An exciton moving across a magnetic field

An electron and a hole with mass ratio m_h/m_e = 1 have pseudomomentum K = 0.1 across a field B = 0.2, which puts their guiding centres K/B = 0.5 apart. In units with reduced mass and Coulomb coupling 1, their relative motion has H = ½p² + 0.005(x − 0.5)² + 0.005y² − 1/r. Enclose E, the lowest level with odd parity under y → −y and odd parity under z → −z, in the 3D continuum.

Bounds, including intermediate ones, are rounded outwards (lower ones down, upper ones up). Gaps and percentages come from the printed numbers.

Expanded, H = H₀ − 1/r with H₀ = ½p² + 0.005ρ² − 0.005x + 0.00125, where ρ² = x² + y². Its normal modes have Ω = 0.1 along x; Ω = 0.1 along y, with one quantum of 0.1 for the odd parity, and motion along z is free. So its spectrum in the sector starts at E₀ = 0.2.

Dropping the harmonic terms leaves the Coulomb level n = 3, so E ≥ −1/18. Giving 0.295p² to the attraction puts its level n = 3 at −(1/18)/0.59. Then H₀ − 0.295p² starts at 0.2·√0.41 ≥ 0.1280. Together, E ≥ 0.0338. From above, the trial function r² e^(−λr) with nℓ, abs(m) = 3d, 1 has ⟨H⟩ = 0.5λ² − (1/3)λ + 0.00125 + 0.04/λ², and λ = 0.64 gives E ≤ 0.0904.

To prove E ≥ ε, show that H − ε has no negative eigenvalue. For a share t of the kinetic energy, write H − ε = [t(p² + λ²)/2 − 1/r] + W. The bracket is diagonal in the Sturmians, which are Coulomb functions with the common exponent λ and ⟨1/r⟩ = 1. Its entries are tλn − 1, with n = radial nodes + ℓ + 1, so only the first few are negative. If W ≥ 0, then W ≥ WP(PWP)⁻¹PW for any projector P (Aronszajn), and with P on a few Sturmians that leaves a finite matrix. For one function φ, with w = ⟨s, Wφ⟩ on each Sturmian s, the determinant changes sign, so that one negative eigenvalue is lifted, if ⟨φ, Wφ⟩ + Σw²/(tλn − 1) < 0. Sturmians left out of a table have w = 0.

Take t = 0.404, λ = 0.7 and ε = 0.055. Then H₀ − 0.202p² starts at 0.2·√0.596 ≥ 0.15440. That is at least ε + tλ²/2 = 0.15398, so W ≥ 0. For the single Sturmian φ with nℓ, abs(m) = 3d, 1,
  Wφ = [1.2516/r − 0.29875 + 0.005ρ² − 0.005x]φ.
The table has each operator's element between s and φ at λ = 1. By scaling, w is their sum with the weights −0.29875/0.7 ≈ −0.42679, 0.005/0.7³ ≈ 0.014577 and −0.005/0.7² ≈ −0.010204, plus 1.2516 for s = φ.
s (nℓ, abs(m)) | overlap | ρ² | x | w | tλn − 1 | w²/(tλn − 1)
3d, 1 | 3 | 24 | 0 | 0.3211 | −0.1516 | −0.6801
4d, 1 | −√6/2 | −12√6 | 0 | 0.09423 | 0.1312 | 0.06768
4f, 2 | 0 | 0 | −2√6 | 0.04999 | 0.1312 | 0.01905
5d, 1 | 0 | 24√21/7 | 0 | 0.2290 | 0.414 | 0.1267
5f, 2 | 0 | 0 | √3 | −0.01767 | 0.414 | 7.5e-4
5g, 1 | 0 | −30√14/7 | 0 | −0.2338 | 0.414 | 0.1320
6d, 1 | 0 | −6√14/7 | 0 | −0.04675 | 0.6968 | 0.0031
6g, 1 | 0 | 6√35/7 | 0 | 0.07392 | 0.6968 | 0.007842
The last column and ⟨φ, Wφ⟩ = 0.3211 add up to −0.0019 < 0. That lifts the bracket's only negative entry, so E ≥ 0.055.

Now P takes all Sturmians with n ≤ N. The upper bound is Rayleigh–Ritz's in the same shells, with its own λ, and both are checked in interval arithmetic.
N | functions | λ | t | lower | upper | gap/binding | seconds, given λ
3 | 1 | 0.7 | 0.404 | 0.055 | 0.091 | 0.27 | 0.03
4 | 3 | 0.9 | 0.28 | 0.056 | 0.084 | 0.21 | 0.03
5 | 7 | 0.8 | 0.317 | 0.0635 | 0.0737 | 0.078 | 0.04
7 | 22 | 0.8 | 0.307 | 0.06793 | 0.06924 | 0.010 | 0.05
9 | 50 | 0.8 | 0.3 | 0.06849 | 0.068720 | 0.0018 | 0.06
12 | 125 | 0.8 | 0.3 | 0.068629 | 0.0686524 | 1.8e-4 | 0.1
16 | 308 | 1 | 0.216 | 0.06864259 | 0.06864351 | 7.0e-6 | 1
19 | 525 | 1 | 0.21 | 0.068643173 | 0.068643226 | 4.0e-7 | 1
The binding energy obeys 0.131356774 ≤ E₀ − E ≤ 0.131356827, and relative gaps use its lower end. The earlier lower bounds fall short of the best upper one by 95% (free atom), 27% (shared kinetic energy) and 10% (one-function projection).

Perturbation theory from −1/18 adds 0.36125 at first order, and −3.103 (ℓ = 2), −0.01721 (ℓ = 3) and −729/875 (ℓ = 4) at second order. Its total, −3.65, is below the best lower bound by 2830% of the binding energy.

Keeping only the lowest angular momenta, at N = 12 and the same λ, with t searched afresh:
max ℓ | its weight in ψ at N = 19 (uncertified) | lower | upper
2 | 0.9025 | 0.058 | 0.083
3 | 0.0058 | 0.0600 | 0.082
4 | 0.0816 | 0.0671 | 0.0707
5 | 7.9e-4 | 0.0673 | 0.0706
6 | 0.0082 | 0.06839 | 0.06898

The best Ritz function's moments (uncertified), with the first trial's in brackets, are ⟨1/r⟩ ≈ 0.186 (0.213), ⟨x²⟩ ≈ 4.16 (4.88), ⟨y²⟩ ≈ 12.1 (14.6), ⟨z²⟩ ≈ 25.1 (14.6) and ⟨x⟩ ≈ 0.329 (0).

Varying K/B, which leaves E₀ the same:
K/B | binding at least | at most
0.05 | 0.13178 | 0.13179
0.3 | 0.13163 | 0.13164
0.5 | 0.13135 | 0.13136
0.65 | 0.13106 | 0.13107

The sector's lowest level of H + gx is concave in g, and its slope is the mean ⟨x⟩. So the chords between lower bounds at ±g and E ≤ 0.068643226 enclose that mean.
g | lower at g | lower at −g | mean ≥ | ≤
0.002 | 0.069169366 | 0.067852315 | 0.26 | 0.40
0.0001 | 0.068675755 | 0.068609929 | 0.3252 | 0.3330
0.00002 | 0.068649742 | 0.068636577 | 0.3258 | 0.3325
The exciton's velocity is dE/dK = 0.05·(0.5 − ⟨x⟩), so 0.00837 ≤ dE/dK ≤ 0.00871, against 0.025 without the field.